Necessary and sufficient conditions for the well sech(r)/r to bind in two dimensions

In the continuum in two dimensions, H = −∇² − g v(r) (ħ = 1, mass ½), with v(r) = sech(r)/r. For angular momenta m = 1, 2, 3, 4, 6, 7 and 12, bound the coupling at which the first bound state appears.

Bounds and their coefficients are rounded outwards (lower bounds down, sufficient couplings up). The table of lower bounds and the errors come from the printed numbers.

With t = ln r and λ = m, a sector binds exactly when some w(t), which stands for the radial function, has ∫(w′² + λ²w²) dt < g∫q w² dt, where q = r²v. Hölder's inequality and the sharp Sobolev inequality on the line then require g^p I(p) ≥ C(2λ)^(2p−1), with I(p) = ∫q^p dt and C = p^p Γ(p)²/((p − 1)^(p−1) Γ(2p)) (Glaser–Martin–Grosse–Thirring). p = 1 is Bargmann's condition.

I(1) = ∫ sech(r) dr ≈ 1.57080, so g ≥ 1.2732λ
I(5/4) = ∫ r^(1/4) (sech(r))^(5/4) dr ≈ 1.23855, so g ≥ 2.1728λ^(6/5)
I(3/2) = ∫ √r (sech(r))^(3/2) dr ≈ 1.00384, so g ≥ 2.5472λ^(4/3)
I(2) = ∫ r sech²(r) dr ≈ 0.693147, so g ≥ 2.7738λ^(3/2)
I(3) = ∫ r² sech³(r) dr ≈ 0.367096, so g ≥ 2.6968λ^(5/3)
I(4) = ∫ r³ sech⁴(r) dr ≈ 0.208395, so g ≥ 2.5396λ^(7/4)
I(6) = ∫ r⁵ sech⁶(r) dr ≈ 0.0739129, so g ≥ 2.3030λ^(11/6)
p → ∞ is Hardy's bound. q peaks at r ≈ 1.20, where dq/dr = (1 − r tanh(r)) sech(r) vanishes, and q ≤ 0.66275 gives g ≥ 1.5088λ².

The resulting lower bounds on g are:
m | p = 1 | 5/4 | 3/2 | 2 | 3 | 4 | 6 | ∞
1 | 1.27 | 2.17 | 2.54 | 2.773 | 2.69 | 2.53 | 2.30 | 1.50
2 | 2.54 | 4.99 | 6.41 | 7.84 | 8.561 | 8.542 | 8.20 | 6.03
3 | 3.81 | 8.12 | 11.0 | 14.4 | 16.82 | 17.367 | 17.25 | 13.5
4 | 5.09 | 11.4 | 16.1 | 22.1 | 27.1 | 28.73 | 29.246 | 24.1
6 | 7.63 | 18.6 | 27.7 | 40.7 | 53.4 | 58.4 | 61.50 | 54.3
7 | 8.91 | 22.4 | 34.1 | 51.3 | 69.0 | 76.5 | 81.5 | 73.9
12 | 15.2 | 42.8 | 69.9 | 115 | 169 | 196 | 219 | 217

Any trial w gives a sufficient coupling, the left side's integral over the right's. Calogero's has a kink at r = R, and the Sobolev optimizers are smooth.
m = 1: min(r/R, R/r) with R = 1.1 gives 2/0.53548, or 3.74. sech(ln r) gives (8/3)/0.947558, or 2.815.
m = 2: min(r/R, R/r)² with R = 1.1 gives 4/0.30734, or 13.02. sech²(ln(r/1.1)) gives (32/5)/0.740279, or 8.646.
m = 3: min(r/R, R/r)³ with R = 1.2 gives 6/0.21298, or 28.2. sech³(ln(r/1.1)) gives (384/35)/0.627328, or 17.490.
m = 4: min(r/R, R/r)⁴ with R = 1.2 gives 8/0.16218, or 49.4. sech⁵(4 ln(r/1.1)/5) gives (4096/231)/0.604723, or 29.322.
m = 6: min(r/R, R/r)⁶ with R = 1.2 gives 12/0.10938, or 109.8. sech⁸(3 ln(r/1.1)/4) gives (393216/12155)/0.520509, or 62.16.
m = 7: min(r/R, R/r)⁷ with R = 1.2 gives 14/0.093997, or 149.0. sech⁸(7 ln(r/1.2)/8) gives (458752/12155)/0.454592, or 83.024.
m = 12: min(r/R, R/r)¹² with R = 1.2 gives 24/0.055092, or 436. sech⁸(3 ln(r/1.2)/2) gives (786432/12155)/0.275432, or 235.0.

A validated node count gives the true thresholds, and relative errors are measured from the middle of its interval. The table has them for the better upper bound and for the best finite p above. Its last columns share out the latter's loss, unless that is negligible, between the two inequalities, in the true state (uncertified).
m | between | upper bound's error | p | its error | Hölder's share | Sobolev's
1 | 2.8037 and 2.8038 | 0.40% | 2 | 1.1% | 75% | 25%
2 | 8.6195 and 8.6196 | 0.31% | 3 | 0.68% | 70% | 30%
3 | 17.4476 and 17.4477 | 0.24% | 4 | 0.46% | 67% | 33%
4 | 29.2914 and 29.2915 | 0.10% | 6 | 0.16% | 67% | 33%
6 | 62.030 and 62.031 | 0.21% | 6 | 0.86% | 56% | 44%
7 | 82.9262 and 82.9263 | 0.12% | 6 | 1.7% | 55% | 45%
12 | 232.67 and 232.68 | 1.0% | 6 | 5.9% | 53% | 47%